A four-state model of the dipole moment μ_z of phthalimide, bounded by hand

Phthalimide, C₈H₅NO₂, has the SMILES O=C1NC(=O)c2ccccc12, whose order numbers its heavy atoms. It is held planar, with these (y, z) in Å and their images under y → −y: O1 (−2.31, −2.11), C2 (−1.17, −1.68), N3 (0, −2.45), C6 (0.70, −0.26), C7 (1.42, 0.92), C8 (0.70, 2.12). Hydrogens lie on the outer bisectors, with N–H = 1.01 Å and C–H = 1.09 Å. Take the Coulomb Hamiltonian Ĥ of 8 of its 12 valence π electrons (68 electrons in all are frozen) in 8 orbitals: π₃² π₄² π₅² π₆² of Hartree–Fock (RHF) in 6-31G, and the lowest 4 of the 5 virtual π combinations closest to the STO-3G space. A is the dipole moment μ_z, Σqz over all charges q, about the centre of nuclear charge (in D).

Keep only the RHF determinant Φ and the normalized parts π₆² → π₈² of ĤΦ, π₆ → π₇ of AΦ and π₅ π₆ → π₇ π₈ of ĤΦ. In that order, rounding defines a finite model. With rows separated by semicolons, the energy above Φ's, in 0.01 Eh, is
H = [0, 7, 0, 6; 7, 65, −3, 0; 0, −3, 31, 2; 6, 0, 2, 68],
and A = 3.933 + 0.1B, with
B = [0, 0, 50, 0; 0, 24, 0, 0; 50, 0, 69, 53; 0, 0, 53, 84].
Enclose ⟨B⟩ in the lowest eigenvector ψ of H, whose eigenvalue is E₀. Bounds are rounded outwards.

The bounds on s² and 2sΔ, and the second proof's energy U, are rounded up before they are used. Widths and the percentage come from the printed numbers.

Without its first row and column, H has Gershgorin discs that start at 65 − 3 = 62, 31 − 3 − 2 = 26 and 68 − 2 = 66. By interlacing, its second eigenvalue is at least β = 26. The discs of B give −50 ≤ B ≤ 172. A trial vector with mean energy U and variance σ² is within an angle of ψ whose sine s obeys s² ≤ σ²/(σ² + (β − U)²). If B has mean b and variance Δ² in it, splitting ψ along and across it gives b − 2sΔ − s²(b + 50) ≤ ⟨B⟩ ≤ b + 2sΔ + s²(172 − b).

Φ itself has U = b = 0, σ² = 7² + 6² = 85 and Δ² = 50² = 2500. So s² ≤ 85/(85 + 26²) ≈ 0.112, 2sΔ ≤ 33.5, and ⟨B⟩ lies in [−40, 53].

First-order perturbation theory gives (1, −7/65, 0/31, −6/68), and 20 times that rounds to v = (20, −2, 0, −2). Then v·v = 408, Hv = (−26, 10, 2, −16) and Bv = (0, −48, 894, −168), so U = −508/408 ≈ −1.245098, σ² = 1036/408 − U² ≈ 0.98895, b = 432/408 ≈ 1.059 and Δ² = 829764/408 − b² ≈ 2033. So s² ≤ 0.98895/(0.98895 + 27.245²) ≈ 0.00134, 2sΔ ≤ 3.31, and ⟨B⟩ lies in [−2.4, 4.6].

Correcting each entry but the first by its residual over H_ii − U gives (20, −2 − 7.5/66.2, −2/32.2, −2 + 18.5/69.2), and 5 times that rounds to v = (100, −11, 0, −9). Then v·v = 10202, Hv = (−131, −15, 15, −12) and Bv = (0, −264, 4523, −756), so U = −12827/10202 ≈ −1.257302, σ² = 17755/10202 − U² ≈ 0.15954, b = 9708/10202 ≈ 0.952 and Δ² = 21098761/10202 − b² ≈ 2067. So s² ≤ 0.15954/(0.15954 + 27.257²) ≈ 0.000215, 2sΔ ≤ 1.34, and ⟨B⟩ lies in [−0.4, 2.4].

A second proof needs no gap. If H + λB − L is positive, its mean in ψ gives λ⟨B⟩ ≥ L − E₀ ≥ L − U, with U = −1.2573 from the last v. Each L is just under the lowest eigenvalue of H + λB, found numerically, at the best of 12 round λ of each sign. For λ = 0.005 and L = −1.2592 that matrix is [1.2592, 7, 0.25, 6; 7, 66.3792, −3, 0; 0.25, −3, 32.6042, 2.265; 6, 0, 2.265, 69.6792]. Eliminating from the last row up, exactly but shown rounded, leaves [0.74255, 7, 0.05496; 7, 66.3792, −3; 0.05496, −3, 32.53057], then [0.74245, 7.00507; 7.00507, 66.10254], and finally 0.74245 − 7.00507²/66.10254 ≈ 0.0001. All pivots are positive, so ⟨B⟩ ≥ (−1.2592 + 1.2573)/0.005 = −0.38.

For λ = −0.005 and L = −1.264 that matrix is [1.264, 7, −0.25, 6; 7, 66.144, −3, 0; −0.25, −3, 31.919, 1.735; 6, 0, 1.735, 68.844]. Eliminating from the last row up, exactly but shown rounded, leaves [0.74108, 7, −0.40121; 7, 66.144, −3; −0.40121, −3, 31.87527], then [0.73603, 6.96224; 6.96224, 65.86165], and finally 0.73603 − 6.96224²/65.86165 ≈ 5×10⁻⁵. All pivots are positive, so ⟨B⟩ ≤ (−1.264 + 1.2573)/(−0.005) = 1.34.

The second proof's interval is 1.6 times narrower than the first proof's best. Together they put ⟨B⟩ in [−0.38, 1.34], and this model's ⟨A⟩ in [3.895, 4.067] D. Diagonalization (uncertified) gives E₀ = −1.2599, a second eigenvalue of 30.6 against β = 26, and ⟨B⟩ = 0.483, of whose size the width is 356%. With all ¹A₁ states of these orbitals, ⟨A⟩ would be 3.85; the bounds cover neither the truncation nor the rounding.